Weighted Anderson clusters for the spin-(½, ½, ½, 1) Heisenberg chain with bond pattern J, J, J′, J′

Each cell n ∈ ℤ has spins aₙ, bₙ, cₙ and dₙ of lengths ½, ½, ½ and 1 (ħ = 1), and

H = Σₙ [−aₙ·bₙ − bₙ·cₙ + 0.25 (cₙ·dₙ + dₙ·aₙ₊₁)].

Bound the ground-state energy per cell, e, by sharing each coupling among its copies in a finite cluster, equally and then optimally.

Gaps and percentage ranges come from the printed, rounded bounds, and the ranges are rounded outwards (lower ends down, upper ends up).

If the translates of K add up to H, then e is at least K's lowest level. All bounds are verified and rounded outwards. On the consecutive sites b₁, c₁, d₁, a₂, b₂ (written b₁…b₂), equal shares give

K = −a₂·b₂ − b₁·c₁ + (1/4) (c₁·d₁ + d₁·a₂).

The sectors of K begin at −0.809 for total spin 0 (3 multiplets), −0.897 for 1 (6), −0.661 for 2 (4) and −0.25 for 3 (1). The lowest is a root of 64λ⁴ − 32λ³ − 108λ² − 6λ + 17. So e ≥ −0.897.

On a₁…b₂, equal shares give

K = −(1/2) (a₁·b₁ + a₂·b₂) − b₁·c₁ + (1/4) (c₁·d₁ + d₁·a₂).

The sectors of K begin at −0.836 for total spin ½ (9 multiplets), −0.896 for 3/2 (10), −0.668 for 5/2 (5) and −0.25 for 7/2 (1). So e ≥ −0.896.

The lowest multiplet has ⟨a₁·b₁⟩ = 0.244 and ⟨a₂·b₂⟩ = 0.226. To first order, moving part of a negative coupling to a copy with a lower mean raises the level. Optimizing and rounding gives

K = −0.25 a₁·b₁ − 0.75 a₂·b₂ − b₁·c₁ + 0.25 c₁·d₁ + 0.25 d₁·a₂.

The sectors of K begin at −0.832 for total spin ½, −0.894 for 3/2, −0.662 for 5/2 and −0.25 for 7/2. So e ≥ −0.894.

Matrix-product states of bond dimension χ give e ≤ −0.861 (χ = 2), −0.8783 (χ = 4), −0.8792 (χ = 8) and −0.8793 (χ = 16 to 48). For 11 of the 28 clusters tried, picked by their results, the table has the lower bound with equal shares, that level's total spin, and the bound with optimized shares. A gap is the distance to −0.8793 as a fraction of |e| ≈ 0.8793.

cluster | spins | states | equal shares | total spin | gap | optimized | gap | time
b₁…b₂ | 5 | 48 | −0.897 | 1 | 2.0% | −0.897 | 2.0% | 0.01 s
a₁…b₂ | 6 | 96 | −0.896 | 3/2 | 1.9% | −0.894 | 1.7% | 0.04 s
a₁…c₂ | 7 | 192 | −0.902 | 2 | 2.6% | −0.892 | 1.4% | 0.04 s
b₁…d₂ | 7 | 288 | −0.905 | ½ | 2.9% | −0.894 | 1.7% | 0.07 s
c₁…a₃ | 7 | 288 | −0.919 | ½ | 4.5% | −0.905 | 2.9% | 0.04 s
d₁…b₃ | 7 | 288 | −0.905 | ½ | 2.9% | −0.894 | 1.7% | 0.06 s
b₁…a₃ | 8 | 576 | −0.905 | 1 | 2.9% | −0.891 | 1.3% | 0.1 s
b₁…b₃ | 9 | 1152 | −0.8883 | 3/2 | 1.0% | −0.8862 | 0.78% | 0.09 s
a₁…b₃ | 10 | 2304 | −0.890 | 2 | 1.2% | −0.8856 | 0.72% | 0.2 s
a₁…c₃ | 11 | 4608 | −0.893 | 5/2 | 1.6% | −0.8852 | 0.67% | 0.9 s
b₁…a₄ | 12 | 13824 | −0.896 | 3/2 | 1.9% | −0.8843 | 0.57% | 2 s

So −0.8843 ≤ e ≤ −0.8793. The lower bound comes from the row b₁…a₄, by a separate certificate that is not printed. The cluster c₁…a₃, which cuts b₁·c₁ on the left and a₃·b₃ on the right, leaves an optimized gap of 0.0257, which is 2.0 times the 0.0127 of a₁…c₂, which cuts d₀·a₁ on the left and c₂·d₂ on the right. On a₁…b₃ optimizing gains 0.0044. With the rest kept equal, reweighting aₙ·bₙ and bₙ·cₙ alone recovers 82% of the unrounded gain; cₙ·dₙ and dₙ·aₙ₊₁ alone, 0.4% (separate gains need not add up).

On b₁…a₄, the rounded shares below, listed from left to right, prove e ≥ −0.8845. This cluster's −0.8843 in the table above uses the shares before rounding. At the optimum, some state of the lowest level gives all copies of a term one mean. The means are uncertified.

term | copies' means at equal shares | new shares | common mean at the optimum | trial state
aₙ·bₙ | 0.24, 0.24 | −0.5, −0.5 | 0.235 | 0.233
bₙ·cₙ | 0.24, 0.23, 0.23 | −0.21, −0.61, −0.18 | 0.234 | 0.233
cₙ·dₙ | −0.84, −0.81, −0.83 | 0.07, 0.16, 0.02 | −0.832 | −0.828
dₙ·aₙ₊₁ | −0.78, −0.81, −0.98 | 0.1, 0.14, 0.01 | −0.830 | −0.828

The classical energy is −0.75, so fluctuations deepen it by 17.2 to 18.0%. Linear spin-wave theory gives −0.8598, above [−0.8843, −0.8793].

With coupling J on cₙ·dₙ and dₙ·aₙ₊₁, the cluster a₁…b₂ has these rounded best shares. The upper bounds use χ ≤ 16.

J | equal-share bound | shares of aₙ·bₙ | e ≥ | e ≤
0.125 | −0.690 | −0.3, −0.7 | −0.690 | −0.678
0.375 | −1.113 | −0.1, −0.9 | −1.107 | −1.091
0.5 | −1.337 | 0, −1 | −1.326 | −1.310
0.75 | −1.799 | 0, −1 | −1.774 | −1.762